Raising a lower bound a few operators at a time: the π electrons of the molecule CC(F)=[SiH2]

The molecule C₂H₅FSi (SMILES CC(F)=[SiH2], with its heavy atoms numbered from the left). Bond lengths in Å: C2–Si 1.76. We keep 4 electrons in 3 atom-centred combinations of RHF/6-31G* orbitals, and freeze the other 36. They are 1 = p(C2), 2 = p(F), 3 = p(Si).

Let a_p and b_p remove an up and a down electron from orbital p, and E_pq = a_p†a_q + b_p†b_q. Then H = Σ h_pq E_pq + ½ Σ (pq|rs) (E_pq E_rs − δ_qr E_ps) is defined by these rounded integrals, with h_pq = h_qp and (pq|rs) = (qp|rs) = (rs|pq). Any others are set to zero. That can drop small repulsion integrals. With that and the rounding, this H is only a model of the active space. Energies are in millihartree.
h11 = −1332, h22 = −2034, h33 = −890, h12 = −99, h13 = −97, h23 = 4
(11|11) = 614, (11|22) = 338, (11|33) = 261, (22|22) = 914, (22|33) = 185, (33|33) = 367
(12|12) = 3, (13|13) = 6
(11|12) = −3, (11|13) = −10, (22|12) = −8, (22|13) = −3, (22|23) = 2, (33|12) = −2

E₀ is the lowest energy of this finite-basis H for 4 electrons with total spin 0. ⟨H⟩ is linear in the moments γ_pq = ⟨E_pq⟩ and Γ(pq|rs) = ⟨E_pq E_rs⟩ − δ_qr γ_ps, the spin-free one- and two-electron reduced density matrices (RDMs). As H is real, we can take the state to be real, with γ_pq = γ_qp and Γ(pq|rs) = Γ(rs|pq) = Γ(qp|sr). Minimizing ⟨H⟩ over all values of the moments that meet a chosen set of necessary conditions is a semidefinite program, and gives a lower bound (the variational 2-RDM method, or bootstrap).

Our operators are the excitations E_pq, the triplet excitations M_pq = √6 b_p†a_q, the singlet pairs S_pq = b_q a_p + b_p a_q, the triplet pairs T_pq = √6 a_q a_p, the hole pairs S† and T†, and c_p = √2 a_p and c†. The square roots only clear fractions. Averaging a state over all directions of its spin leaves γ and Γ unchanged, so we always do so, for trial states too. Then γ and Γ determine the averages of our operators' products. Normal ordering gives
⟨E_pq†E_rs⟩ = δ_pr γ_qs + Γ(qp|rs)
⟨M_pq†M_rs⟩ = 3δ_pr γ_qs − Γ(qp|rs) − 2Γ(qs|rp)
⟨S_pq†S_rs⟩ = Γ(pr|qs) + Γ(ps|qr)
⟨T_pq†T_rs⟩ = Γ(pr|qs) − Γ(ps|qr)
⟨c_p†c_q⟩ = γ_pq
For holes, replace γ_pq by 2δ_pq − γ_pq, and add 2δ_pq w_rs + 2δ_rs w_pq − δ_ps w_rq − δ_rq w_ps to each Γ(pq|rs), where w = δ − γ.

The N-representability conditions that we impose are:
- Sum rules, two for the number of electrons and one for the total spin: R = Σ γ_pp − 4, R_pq = Σ_r Γ(pq|rr) − 3γ_pq and V_pq = Σ_r Γ(pr|rq) are zero.
- Box bounds: 0 ≤ γ_pp ≤ 2, 0 ≤ Γ(pp|qq) ≤ 4, and any other γ is within ±1 and Γ within ±2.
- ⟨A†A⟩ ≥ 0 for each single operator A above.
- The square O†O has ⟨O†O⟩ ≥ 0 for every real combination O of the operators in a chosen basis, so that their moment matrix ⟨A†B⟩ is positive semidefinite. It has a block for each type of operator, and the constant 1 counts as type E. Complete blocks give the P (S, T), Q (S†, T†) and G (E, M) conditions. With only two holes, Q alone would already be exact.

This H is small enough to diagonalize, so we do that first. To make a trial state, we take the main kets of the exact lowest state, and optimize and round their amplitudes. This trial state, which we don't normalize, gives an upper bound. In its kets, pq creates the singlet pair a_p†b_q† + a_q†b_p†, and pp creates a_p†b_p†.
ψ = 20|13 22⟩ + 12|11 22⟩ + 12|22 33⟩ − 4|11 23⟩ + 3|12 33⟩
Its energy is U ≈ −4221.357, and its correlation energy, counted from the determinant of its most occupied natural orbitals, is 27. The orbitals hold 1.03, 1.96 and 1.02 electrons, each rounded separately. By the gap we mean U minus the lower bound, and by a gain or loss a rise or fall of the lower bound. We also solve with complete blocks beforehand, and use that bound and E₀ to judge our progress and decide when to stop.

We start with an empty basis. The bound is then −4580.

At each step we look for single operators or small groups that would rule out the current minimizer, and shortlist them, mainly by cheap estimates that use ψ. We try each candidate by solving again, and keep the one that raises the bound most per operator. Those that we show or work through are picked afterwards: the winner, and a sample that favours large gains and violations. Choices are made before rounding, and ties or very near ties are broken arbitrarily. Gains, losses and computed bounds follow from the rounded gaps, so a very small gain or loss shows as zero. Moments, matrix entries, weights and other diagnostics are each rounded from unrounded values, so they can disagree in the last digits, or show as zero when small. Numbers are computed in floating point unless they are called proved. Proved bounds are rounded outwards, and the windows between them come from the printed numbers, as do percentages. By the minimizer we mean the optimal moments, taken near their analytic centre if they aren't unique.

The dual solution is a certificate: it writes ⟨H⟩ as the bound plus nonnegative terms, such as weighted squares. A term's slack is its value in ψ, so the slacks add up to the gap and show where the bound, or ψ, falls short. In a tight certificate, an operator's square can therefore have a large weight only if the operator nearly annihilates ψ. A certificate's split into squares isn't unique, so squares that we quote in different places can come from different splits.

Step 1. The gap is 359. We try 22 candidates, and show 10.
(a) The minimizer has Γ(13|32) = −2 (−0.34 in ψ; coefficient 0 in ⟨H⟩), Γ(12|33) = 1 (0.27 in ψ; coefficient −4 in ⟨H⟩, counting every term with this moment), Γ(11|33) = 1, Γ(13|31) = 1, Γ(22|33) = 2 and Γ(23|32) = −1. For O = T13 − 0.6 T23,
⟨O†O⟩ = [Γ(11|33) − Γ(13|31)] + 0.36[Γ(22|33) − Γ(23|32)] − 1.2[Γ(12|33) − Γ(13|32)] = 0.00 + 1.08 − 3.60 = −2.52, against 0.45 in ψ.
Adding T13 and T23 would constrain Γ(13|32), whose box-bound term has slack 3. They gain 188.
(b) The minimizer has γ12 = 1 (0.20 in ψ; coefficient −198 in ⟨H⟩), γ11 = 1 and γ22 = 2. For O = c2† + 0.6 c1†,
⟨O†O⟩ = [2 − γ22] + 0.36[2 − γ11] − 1.2γ12 = 0.00 + 0.36 − 1.20 = −0.84, against 0.15 in ψ.
Adding c1† and c2† would constrain γ12, whose box-bound term has slack 167. They gain 188.
(c) The minimizer has Γ(13|33) = −1 (0.44 in ψ; coefficient 0 in ⟨H⟩) and γ12 = 1 (0.20 in ψ; coefficient −198 in ⟨H⟩). For A = M31, B = M33 and C = M32,
⟨A†A⟩ = 3γ11 − 2Γ(11|33) − Γ(13|31) = 0
⟨A†B⟩ = 3γ13 − 3Γ(13|33) = 6, ⟨B†B⟩ = 3γ33 − 3Γ(33|33) = 3
⟨A†C⟩ = 3γ12 − 2Γ(12|33) − Γ(13|32) = 3, ⟨B†C⟩ = 3γ23 − 3Γ(23|33) = −4.41, ⟨C†C⟩ = 3γ22 − 2Γ(22|33) − Γ(23|32) = 3
So O = A − 0.9B − 0.7C has ⟨O†O⟩ = −17, against 0.8 in ψ.
Adding M31, M32 and M33 would constrain γ12, γ13, γ23 and Γ(13|32), whose box-bound terms have slack 167 + 26 + 6 + 3 = 202. They gain 28.
Gains from other candidates: the constant and E21 → 167; E12, E21 and E22 → 38; E21 and E22 → 32; M11 and M13 → 20; M11 and M31 → 39; M12 and M21 → 6; M13 and M31 → 12.
We keep T13 and T23. To see why T13 and T23 go together, note that T13|11 23⟩ = −T23|13 22⟩. These kets have amplitudes −4 and 20 in ψ, so they cancel in T13 − 0.2 T23. Its square averages to 0.0038 in ψ, against 0.13 for T13 alone. The new certificate has T23 in the square of T13 − 0.21 T23, with weight 163.

In tables, O combines the new operators, and perhaps some already in the basis, so that its square has a negative average at the minimizer.

Step 2. The gap is 171.2. We try 22 candidates, and show 8.
Terms with most slack, taking at most one from each block: 20(2 − Γ(11|13)) has 31; the square of S33† with weight 58 has 29; 194(1 − γ13) has 26.
The off-diagonal moments that lower the minimizer's energy most, relative to ψ, are Γ(11|13) = 2 (0.44 in ψ; coefficient −20 in ⟨H⟩), Γ(12|22) = 2 (0.20 in ψ; coefficient −16 in ⟨H⟩), γ13 = 1 (0.86 in ψ; coefficient −194 in ⟨H⟩) and Γ(13|13) = −2 (0.25 in ψ; coefficient 6 in ⟨H⟩).
The minimizer has Γ(11|13) = 2 (0.44 in ψ; coefficient −20 in ⟨H⟩), γ11 = 1.04, γ13 = 1, γ33 = 1, Γ(11|11) = 0.09, Γ(11|33) = 1.04 and Γ(13|31) = 0.91. For O = M13 + 0.6 M11,
⟨O†O⟩ = [3γ33 − 2Γ(11|33) − Γ(13|31)] + 0.36[3γ11 − 3Γ(11|11)] + 1.2[3γ13 − 3Γ(11|13)] = 0.01 + 1.03 − 3.60 = −2.56, against 3.1 in ψ.
Adding M11 and M13 would constrain Γ(11|13) and γ13, whose box-bound terms have slack 31 + 26 = 57. They gain 16.8.
Other candidates:
add | O | ⟨O†O⟩ | in ψ | gain
M11, M31 | M31 + 0.8 M11 | −7.6 | 0.10 | 35.7
M13, M31 | M13 − M31 | −12 | 3.2 | 12.0
M31, M32, M33 | M31 − 0.8 M32 − 0.8 M33 | −20 | 1.1 | 25.7
S11, S13 | S11 − 0.8 S13 | −5.0 | 0.13 | 33.8
S11, S13, S33 | S11 + 0.7 S33 − 0.4 S13 | −7.2 | 0.63 | 77.3
S12†, S22† | S12† − S22† | −7.2 | 0.03 | 17.9
T12 | T13 + 0.6 T12 | −2.4 | 0.51 | 10.2
We keep S11, S13 and S33. Note that S11|11 22⟩ = S13|13 22⟩. These kets have amplitudes 12 and 20 in ψ, so they cancel in S11 − 0.6 S13. Its square averages to 0.078 in ψ, against 0.62 for S11 alone. The new certificate has S13 in the square of S11 + 0.76 S33 − 0.61 S13, with weight 35.

Step 3. The gap is 93.9. We try 22 candidates, and show 8.
Off the diagonal, the energy is lowered most by Γ(12|22) = 2 (0.20 in ψ; coefficient −16 in ⟨H⟩), γ12 = 0.32 (0.20 in ψ; coefficient −198 in ⟨H⟩), Γ(22|23) = −2 (−0.19 in ψ; coefficient 4 in ⟨H⟩) and γ23 = −1 (−0.19 in ψ; coefficient 8 in ⟨H⟩).
The minimizer has Γ(22|23) = −2 (−0.19 in ψ; coefficient 4 in ⟨H⟩), γ22 = 1.89, Γ(22|22) = 1.78, Γ(22|33) = 1.93 and Γ(23|32) = −0.85. For O = M22 − 0.8 M32,
⟨O†O⟩ = [3γ22 − 3Γ(22|22)] + 0.64[3γ22 − 2Γ(22|33) − Γ(23|32)] + 4.8Γ(22|23) = 0.33 + 1.70 − 9.60 = −7.57, against 1.1 in ψ.
Adding M22 and M32 would constrain Γ(22|23), whose box-bound term has slack 7. They gain 6.7.
Other candidates:
add | O | ⟨O†O⟩ | in ψ | gain
E21, E22 | E21 − 0.5 E22 | −1.3 | 0.62 | 15.7
M12, M22 | M22 + 0.8 M12 | −7.6 | 1.0 | 16.8
M12, M32 | M12 + M32 | −1.4 | 0.67 | 21.1
M21, M22 | M21 + M22 | −10 | 0.2 | 15.8
M31, M33 | M31 − 0.5 M33 | −0.90 | 0.13 | 34.1
S13†, S33† | S33† + 0.5 S13† | −0.78 | 0.014 | 34.1
T12 | T13 + 0.7 T12 | −2.5 | 0.78 | 5.5
We keep M31 and M33. Note that M31|11 22⟩ = M33|13 22⟩. These kets have amplitudes 12 and 20 in ψ, so they cancel in M31 − 0.6 M33. Its square averages to 0.11 in ψ, against 0.84 for M31 alone. The new certificate has M33 in the square of M31 − 0.59 M33, with weight 60.

Step 4. The gap is 59.8. We try 22 candidates, and show 7.
Off the diagonal, the energy is lowered most by Γ(12|22) = 2 (0.20 in ψ; coefficient −16 in ⟨H⟩), γ12 = 0.34 (0.20 in ψ; coefficient −198 in ⟨H⟩) and γ13 = 0.91 (0.86 in ψ; coefficient −194 in ⟨H⟩).
The minimizer has Γ(12|22) = 2 (0.20 in ψ; coefficient −16 in ⟨H⟩), γ11 = 1.10, γ12 = 0.34, γ22 = 1.87, Γ(11|22) = 2.08, Γ(12|21) = −0.85 and Γ(22|22) = 1.75. For O = S12† − S22†,
⟨O†O⟩ = [2 − γ11 − γ22 + Γ(11|22) + Γ(12|21)] + [4 − 4γ22 + 2Γ(22|22)] − 2[2Γ(12|22) − 2γ12] = 0.26 + 0.02 − 6.64 = −6.36, against 0.03 in ψ.
Adding S12† and S22† would constrain Γ(12|22), whose box-bound term has slack 18. They gain 16.6.
Other candidates:
add | O | ⟨O†O⟩ | in ψ | gain
M12, M22 | M22 + 0.9 M12 | −8.5 | 1.4 | 20.0
M12, M22, M32 | M22 + 0.6 M12 − 0.5 M32 | −10 | 2.1 | 27.4
M13 | M13 + 0.6 M33 | −0.44 | 0.002 | 6.6
M21, M22, M32 | M22 + 0.7 M21 − 0.6 M32 | −13 | 0.5 | 30.6
M32 | M31 − 0.8 M32 | −5.4 | 2.0 | 5.6
S11†, S22† | S11† + S22† | −7.9 | 0.51 | 6.0
We keep M21, M22 and M32. Note that M22|12 33⟩ = M32|13 22⟩. These kets have amplitudes 3 and 20 in ψ, so they cancel in M22 − 0.15 M32. Its square averages to 0.026 in ψ, against 0.13 for M22 alone. The new certificate has M32 in the square of M22 − 0.95 M31 + 0.67 M33 − 0.42 M32, with weight 4.7.

Step 5. The gap is 29.20. We try 22 candidates, and show 8.
Slack in each block or other part of the certificate, leaving out any that rounds to zero: box bounds 6.0, M 10.4, S 2.2, T 10.6.
The minimizer has Γ(12|12) = −2 (0.00 in ψ; coefficient 3 in ⟨H⟩), γ11 = 1.11, γ22 = 1.85, Γ(11|11) = 0.26 and Γ(22|22) = 1.71. For O = S11† + S22†,
⟨O†O⟩ = [4 − 4γ11 + 2Γ(11|11)] + [4 − 4γ22 + 2Γ(22|22)] + 4Γ(12|12) = 0.08 + 0.02 − 8.00 = −7.90, against 0.51 in ψ.
Adding S11† and S22† gains 6.00.
Other candidates:
add | O | ⟨O†O⟩ | in ψ | gain
1, E23 | E23 + 0.5 | −0.19 | 0.13 | 0.90
E12, E21 | E21 + 0.8 E12 | −2.3 | 0.69 | 4.37
M12 | M21 − 0.8 M12 | −8.1 | 1.9 | 8.38
M13 | M13 + 0.6 M33 | −0.47 | 0.002 | 14.02
S22 | S11 + 0.7 S22 | −3.4 | 2.5 | 5.13
S22†, S23† | S22† − S23† | −0.91 | 0.056 | 0.97
c2†, c3† | c2† − 0.5 c3† | −0.21 | 0.10 | 0.96
We keep M13, which moves an electron from p(Si) to p(C2) and flips its spin. Note that M13|22 33⟩ = −M33|13 22⟩. These kets have amplitudes 12 and 20 in ψ, so they cancel in M13 + 0.6 M33. Its square averages to 0.0019 in ψ, against 0.81 for M13 alone. The new certificate has M13 in the square of M13 + 0.61 M33 + 0.46 M22 − 0.018 M31, with weight 57, and its cross terms with M13 supply all of the coefficient 6 of Γ(13|13) in ⟨H⟩.

Step 6. The gap is 15.18. We try 22 candidates, and show 10.
Terms with most slack: 3.0(2 + Γ(12|12)) has 6.0; the square of M31 + 0.69 M13 − 0.22 M33 − 0.19 M22 + … with weight 38 has 5.4; the square of T13 − 0.28 T23 with weight 130 has 2.6.
Off the diagonal, the energy is lowered most by γ12 = 0.27 (0.20 in ψ; coefficient −198 in ⟨H⟩), Γ(12|12) = −2 (0.00 in ψ; coefficient 3 in ⟨H⟩), γ23 = −0.55 (−0.19 in ψ; coefficient 8 in ⟨H⟩) and Γ(12|22) = 0.30 (0.20 in ψ; coefficient −16 in ⟨H⟩).
The minimizer has Γ(12|31) = 0.98 (0.30 in ψ; coefficient 0 in ⟨H⟩), γ11 = 1.04, Γ(12|21) = −0.93 and Γ(13|31) = 0.63. For O = E21 − 0.5 E31,
⟨O†O⟩ = [γ11 + Γ(12|21)] + 0.25[γ11 + Γ(13|31)] − Γ(12|31) = 0.11 + 0.42 − 0.98 = −0.45, against 0.19 in ψ.
Adding E21 and E31 gains 2.22.
Other candidates:
add | O | ⟨O†O⟩ | in ψ | gain
E12, E21 | E21 + 0.8 E12 | −2.5 | 0.69 | 5.03
E12, E21, E31 | E21 + 0.8 E12 − 0.3 E31 | −3.0 | 0.63 | 8.02
E23, E33 | E23 + 0.5 E33 | −0.28 | 0.29 | 1.05
M12 | M21 − 0.8 M12 | −7.6 | 1.9 | 14.36
S22 | S11 + 0.7 S22 | −3.2 | 2.5 | 4.89
S23 | S33 + 0.8 S23 | −1.1 | 0.89 | 2.57
S11†, S22† | S22† + 0.9 S11† | −6.8 | 0.41 | 5.99
T12 | T13 + 0.5 T12 | −0.68 | 0.30 | 1.98
c1†, c2†, c3† | c2† − 0.6 c3† − 0.2 c1† | −0.29 | 0.083 | 1.98
We keep M12, which moves an electron from p(F) to p(C2) and flips its spin. The operator M12 + M32 puts an electron into the bonding combination of p(C2) and p(Si), φ1 + φ3 (where φ_p is orbital p), which already holds 1.89 electrons. So its square averages to only 0.67 in ψ, against 2.9 for M12 alone. The new certificate has M12 in the square of M33 + 0.95 M22 + 0.84 M13 + 0.25 M12 + 0.16 M32 − 0.05 M21 + …, with weight 40, and its cross terms with M12 supply all of the coefficient 3 of Γ(12|12) in ⟨H⟩.

If a square averages to −v at the minimizer, forcing it up to zero should raise the bound by about kv²/2, where k is its stiffness. A new operator often gains more than that, since it allows other squares too. One extra solve gives the stiffness of every square: 1/k = gᵀ(∇²Φ)⁻¹g, where g is the gradient of that average with respect to the independent moments, and Φ = −μ Σ log det is the interior-point solver's barrier, summed over the blocks and scalar inequalities, at the central path's point with μ = gap/200. These estimates can be a poor guide, so we leave them out at steps where box bounds account for much of the gap, and out of a step's table, or its set of worked examples, if that has an estimate far above the gap.

Step 7. The gap is 0.823. We try 20 candidates, and show 8.
Slack by part: M 0.30, T 0.52.
Terms with most slack: the square of T13 − 0.23 T23 with weight 122 has 0.52; the square of M31 − 0.9 M33 − 0.68 M13 − 0.61 M21 + … with weight 28 has 0.17.
The minimizer has Γ(22|33) = 1.946 (1.972 in ψ). For A = S23† and B = S33†,
⟨A†A⟩ = 2 − γ22 − γ33 + Γ(22|33) + Γ(23|32) = 0.0519
⟨A†B⟩ = −2γ23 + 2Γ(23|33) = 0.175, ⟨B†B⟩ = 4 − 4γ33 + 2Γ(33|33) = 0.528
So O = A − 0.3B has ⟨O†O⟩ = −0.0056, against 0.00056 in ψ.
Adding S23† and S33† would give the enlarged matrix the lowest eigenvalue −0.0057, whose eigenvector's square has stiffness 1200, which suggests a gain of 0.019. They gain 0.022.
Other candidates:
add | lowest eigenvector of the enlarged matrix | eigenvalue −v | eigenvector's square in ψ | k | kv²/2 | gain
E11, E21, E33 | E21 − 0.3 E33 + 0.06 E11 | −0.0031 | 0.0062 | 4300 | 0.021 | 0.029
M23 | 0.7 M23 + 0.6 M13 + 0.3 M33 − 0.2 M22 + … | −0.068 | 0.0082 | 0.12 | <0.001 | 0.368
S11†, S12† | 0.9 S12† + 0.3 S11† | −0.0085 | 0.0034 | 2300 | 0.083 | 0.291
S11†, S13† | 0.9 S11† + 0.5 S13† | −0.0091 | 0.00026 | 1600 | 0.066 | 0.056
S11†, S22† | S22† − 0.1 S11† | −0.0052 | 0.0054 | 1100 | 0.015 | 0.217
S11†, S22†, S33† | 0.7 S22† − 0.5 S11† + 0.5 S33† | −0.040 | 0.0018 | 0.0012 | <0.001 | 0.256
S13†, S22†, S33† | 0.7 S22† + 0.6 S33† + 0.4 S13† | −0.035 | 0.0014 | 0.00073 | <0.001 | 0.080
We keep M23, which moves an electron from p(Si) to p(F) and flips its spin. The operator M23 − M21 takes an electron from the antibonding combination of p(Si) and p(C2), φ3 − φ1, which holds only 0.16 electrons. So its square averages to only 0.0053 in ψ, against 0.047 for M23 alone. The new certificate has M23 in the square of M23 − 0.72 M21 + 0.24 M13 + 0.22 M22 + …, with weight 86.

With 13 operators added, the bound is −4221.812 and the gap is 0.455. We stop here, because little is left to gain in this way.

To judge what completing one block would gain, we can add up kv²/2 over the negative eigenvectors that it would have at the last minimizer:
block | lowest eigenvalue | Σ kv²/2 | gain
E | −0.000041 | 0.002 | 0.005
M | 0 | 0 | 0.000
S | 0 | 0 | 0.000
S† | −0.011 | 0.10 | 0.134
T | 0.0004 | 0 | 0.000
T† | 0 | 0 | 0.000
Completing every block, which gives all of P, Q and G, would leave a gap of 0.321. Adding the T1 and T2 conditions as well, ⟨O†O + OO†⟩ ≥ 0 for every cubic O, would leave 0.321.

To see which of the first 6 choices still matter, we take each out of the final basis in turn:
operators | gain when added | loss if removed now
T13, T23 | 188 | 0.000
S11, S13, S33 | 77.3 | 0.000
M31, M33 | 34.1 | 32.8
M21, M22, M32 | 30.6 | 47.3
M13 | 14.02 | 17.69
M12 | 14.36 | 6.62

A cheaper search takes the candidate with the highest score per operator at each step, without trying the others. Let −v be the lowest eigenvalue that the candidate's block would have at the minimizer, and s the average in ψ of that eigenvector's square. To offset the factors √6, we divide the violations in blocks M, T and T† by 3 before comparing them. From the same start, each score picks up to 13 operators, and stops sooner if it finds no candidate that fits. These are its picks, and the gap after each:
By the violation v: S11 and S33 → 347; S13 → 264.9; S22 → 260.4; S23 → 254.1; S12 → 197.1; S11† and S12† → 106.7; S22† → 43.1; S13† → 40.3; S23† and S33† → 0.321.
By the relative violation v/(v + s): S12† and S22† → 349; S23† → 345; S11† → 339; S33† → 327; S13† → 0.321.
By their product v²/(v + s): S11† and S22† → 353; S33† → 341; S23† → 337; S13† → 309; S12† → 0.321.
The search above left 0.455 after 13 operators.

For a proof in whole numbers, we take the conditions that we chose, and leave out operators or split blocks wherever that loses little. We then search for whole numbers near their sum-of-squares certificate for 400⟨H⟩, by lattice reduction and simulated annealing, having found nothing good enough for 10⟨H⟩, 20⟨H⟩, 40⟨H⟩ or 100⟨H⟩. Each Gram matrix Z below is given by its lower triangle. It is positive semidefinite, since in Gaussian elimination every pivot is positive, and so Σ Z_AB ⟨A†B⟩ ≥ 0.

M21: 45721
M23: −24278 34543
M22: −5802 7414 29871
M13: 462 8331 25862 24893
M31: 2094 375 −2517 −400 23188
M33: −7121 4787 17077 13733 −15066 18282
M12: −200 1074 6469 5743 −462 3586 1427
M32: −1074 0 156 −375 −4929 3050 0 1066
Pivots: 45721, 21651, 28268, 766, 20966, 0.24, 0.69, 0.23

Single squares, with |O|² = O†O: 58684|S22†|²
Sum rules: −363497 R + 125343 R11 + 4938 R12 − 52822 R13 + 104153 R22 + 31348 R23 + 75219 R33 − 2544 V11 − 7336 V12 + 44824 V13 + 50892 V22 + 15674 V23 + 53025 V33
Subtract the averages of all these from 400⟨H⟩. For example, these coefficients of 400⟨H⟩ split as follows:
γ12: −79200 = −64386 (M) − 14814 (sum rules)
γ13: −77600 = −236064 (M) + 158466 (sum rules) − 2 (remainder)
Γ(11|13): −8000 = −7998 (sum rules) − 2 (remainder)
Γ(13|22): −2400 = 50422 (M) − 52822 (sum rules)
Γ(13|31): 2400 = −48081 (M) + 50481 (sum rules)
The remainder is −1688724 − γ11 − 2γ13 + 2γ23 + Γ(11|11) − 2Γ(11|12) − 2Γ(11|13) − 2Γ(22|23) + 2Γ(33|33), which by the box bounds is at least −1688742.
So E₀ ≥ −1688742/400. The computed bound was −4221.812, so this shorter proof gives up 0.043.

With the trial state, we have proved −4221.855 ≤ E₀ ≤ −4221.356, a window of 0.499, or 1.8% of ψ's correlation energy. Our earlier diagonalization gave E₀ ≈ −4221.678, so the lower bound is off by 0.177 and the upper by 0.322.